A two-dimensional donor in a disc with a magnetic field: local-energy bounds

In effective atomic units, H = ½(−i∇ + A)² − 2/r acts in the 2D continuum region r < 0.5, with ψ = 0 at r = 0.5. The vector potential A_φ = 4r describes a uniform field B = 8. States go as e^(imφ). Bound E, the second level with m = −1, from both sides. Levels are counted within that sector.

Bounds, including intermediate ones, are rounded outwards (lower ones down, upper ones up). Gaps and shortfalls come from the printed numbers.

Here ½(m/r + A_φ)² = 0.5/r² − 4 + 8r². The terms −4 + 8r² are at least −4. Removing the wall at r = 0.5 lowers every level, to the Coulomb level n = 1 + 3/2 = 5/2, so E ≥ −2²/(2·2.5²) − 4 = −4.320. A share 0.095 of the kinetic energy holds −2/r above its level n = 3/2, −(8/9)/0.095. The other 0.905 sees the empty cavity, whose second level exceeds 98.43, so E ≥ 0.905·98.43 − (8/9)/0.095 − 4 ≥ 75.72. The tangent 2/r ≤ (7/32)/r² + 32/7 turns the empty cavity's Bessel order 1 into 3/4. That function's second positive zero exceeds 6.652, so E ≥ 6.652²/0.5 − 32/7 − 4 ≥ 79.92.

Put r = ½x and write the radial function as r f(x). On 0 < x < 1,
  Hf = [−2x f″ − 6f′ − (4 + 4x − 2x³)f]/x.
The boundary condition is f(1) = 0. Any such f with one simple node and a bounded local energy e = Hf/f is the second eigenfunction of H − e, with eigenvalue 0, so E lies between the extremes of e. The node is put at x = 8/15. For e to stay finite, f needs f′(0) = −(2/3)f(0) (the cusp), f″(1) = −3f′(1) and f″(8/15) = −(45/8)f′(8/15).

The simplest choice is f = 447936 − 298624x − 3680511x² + 7161649x³ − 4543725x⁴ + 913275x⁵ = (1 − x)(8 − 15x)(55992 + 123649x − 209558x² + 60885x³). Then e = (7286366 − 3918314x + 706676x² + 3758x³ − 419116x⁴ + 121770x⁵)/(55992 + 123649x − 209558x² + 60885x³), which is least near x = 0.52 and greatest at x = 0, so 75.0 ≤ E ≤ 130.2.

Degree 6 allows:
  f = (1 − x)(8 − 15x)(360 + 795x − 258x² − 1811x³ + 1110x⁴) = 2880 − 1920x − 14949x² + 3371x³ + 46663x⁴ − 52695x⁵ + 16650x⁶,
  f′ = −1920 − 29898x + 10113x² + 186652x³ − 263475x⁴ + 99900x⁵,
  f″ = −29898 + 20226x + 559956x² − 1053900x³ + 499500x⁴,
  x·Hf = 235344x − 33654x² − 2187752x³ + 3484674x⁴ − 1604170x⁵ + 150922x⁶ + 26726x⁷ − 105390x⁸ + 33300x⁹,
  e = (29418 + 80370x − 97564x² + 4394x³ − 4956x⁴ − 3622x⁵ + 2220x⁶)/(360 + 795x − 258x² − 1811x³ + 1110x⁴).
Expand both polynomials in x^j(1 − x)^(6 − j):
j | numerator | denominator | ratio
0 | 29418 | 360 | 81.7
1 | 256878 | 2955 | 86.9
2 | 745556 | 9117 | 81.8
3 | 1006198 | 12307 | 81.8
4 | 667812 | 7479 | 89.3
5 | 187750 | 1890 | 99.3
6 | 10260 | 196 | 52.3
The denominators are positive, so f has no other zero and e is a weighted mean of the ratios. Rows 6 and 5, rounded outwards, prove 52.3 ≤ E ≤ 99.4. Subdivision sharpens that to 52.3 ≤ E ≤ 87.1, with e least at x = 1.

Degree 8 does better:
  f = (1 − x)(8 − 15x)(864 + 1908x − 736x² − 3415x³ − 29x⁴ + 3248x⁵ − 1350x⁶) = 6912 − 4608x − 36812x² + 18228x³ + 67273x⁴ − 24574x⁵ − 85939x⁶ + 79770x⁷ − 20250x⁸,
  f′ = −4608 − 73624x + 54684x² + 269092x³ − 122870x⁴ − 515634x⁵ + 558390x⁶ − 162000x⁷,
  f″ = −73624 + 109368x + 807276x² − 491480x³ − 2578170x⁴ + 3350340x⁵ − 1134000x⁶,
  x·Hf = 579776x − 381160x² − 3140944x³ + 1368960x⁴ + 8005724x⁵ − 9572512x⁶ + 3399222x⁷ − 287228x⁸ − 90878x⁹ + 159540x¹⁰ − 40500x¹¹,
  e = (72472 + 160712x − 66456x² − 321276x³ + 201652x⁴ − 14422x⁵ + 5342x⁶ + 6496x⁷ − 2700x⁸)/(864 + 1908x − 736x² − 3415x³ − 29x⁴ + 3248x⁵ − 1350x⁶).
Expand both polynomials in x^j(1 − x)^(8 − j):
j | numerator | denominator | ratio
0 | 72472 | 864 | 83.88
1 | 740488 | 8820 | 83.96
2 | 3087744 | 36812 | 83.88
3 | 6713372 | 80621 | 83.27
4 | 8296392 | 99116 | 83.70
5 | 5933658 | 69426 | 85.47
6 | 2366556 | 27290 | 86.72
7 | 480166 | 5705 | 84.17
8 | 41820 | 490 | 85.35
Rows 3 and 6 prove 83.27 ≤ E ≤ 86.72. Subdivision sharpens that to 83.77 ≤ E ≤ 85.35, with e least near x = 0.27.

The next level in the sector is Δ ≈ 107 higher. Polynomials that share a numerical solution's node, near x = 0.5315, are fitted to flatten e about its energy. Checked exactly, they give:
degree | lower | upper | gap/Δ | seconds
7 | 82.7 | 86.2 | 0.033 | 0.01
9 | 84.40 | 84.57 | 0.0016 | 0.02
11 | 84.4909 | 84.4947 | 3.6e-5 | 0.03
13 | 84.492869 | 84.492933 | 6.0e-7 | 0.04

At E ≈ 84.49 the eigenfunction's series begins 1 − 0.667x − 5.36x² + 2.68x³ + 9.71x⁴ − 3.96x⁵, and f/6912 begins 1 − 0.667x − 5.33x² + 2.64x³ + 9.73x⁴ − 3.56x⁵. The printed f of degree 8 has ⟨r⟩ ≈ 0.2593, against 0.2599 for the eigenfunction (both uncertified). Its bounds are 0.015 Δ apart, while its mean energy is only 2.2e-5 Δ below E (from unrounded values). With the node held at 8/15, the fit of degree 13 gives only 83.6 ≤ E ≤ 85.5, a gap of 0.018 Δ. The comparison bounds fall short of the best upper bound by 0.83 Δ (free atom), 0.082 Δ (shared kinetic energy) and 0.043 Δ (inverse-square tangent).

Local-energy bounds on the lowest level at five values of m:
m | lower | upper
1 | 25.60 | 25.61
0 | −5.11 | −5.10
−1 | 17.60 | 17.61
−2 | 38.61 | 38.62
−3 | 64.04 | 64.05
So E lies above the lowest levels of m = 1, 0, −1, −2 and −3.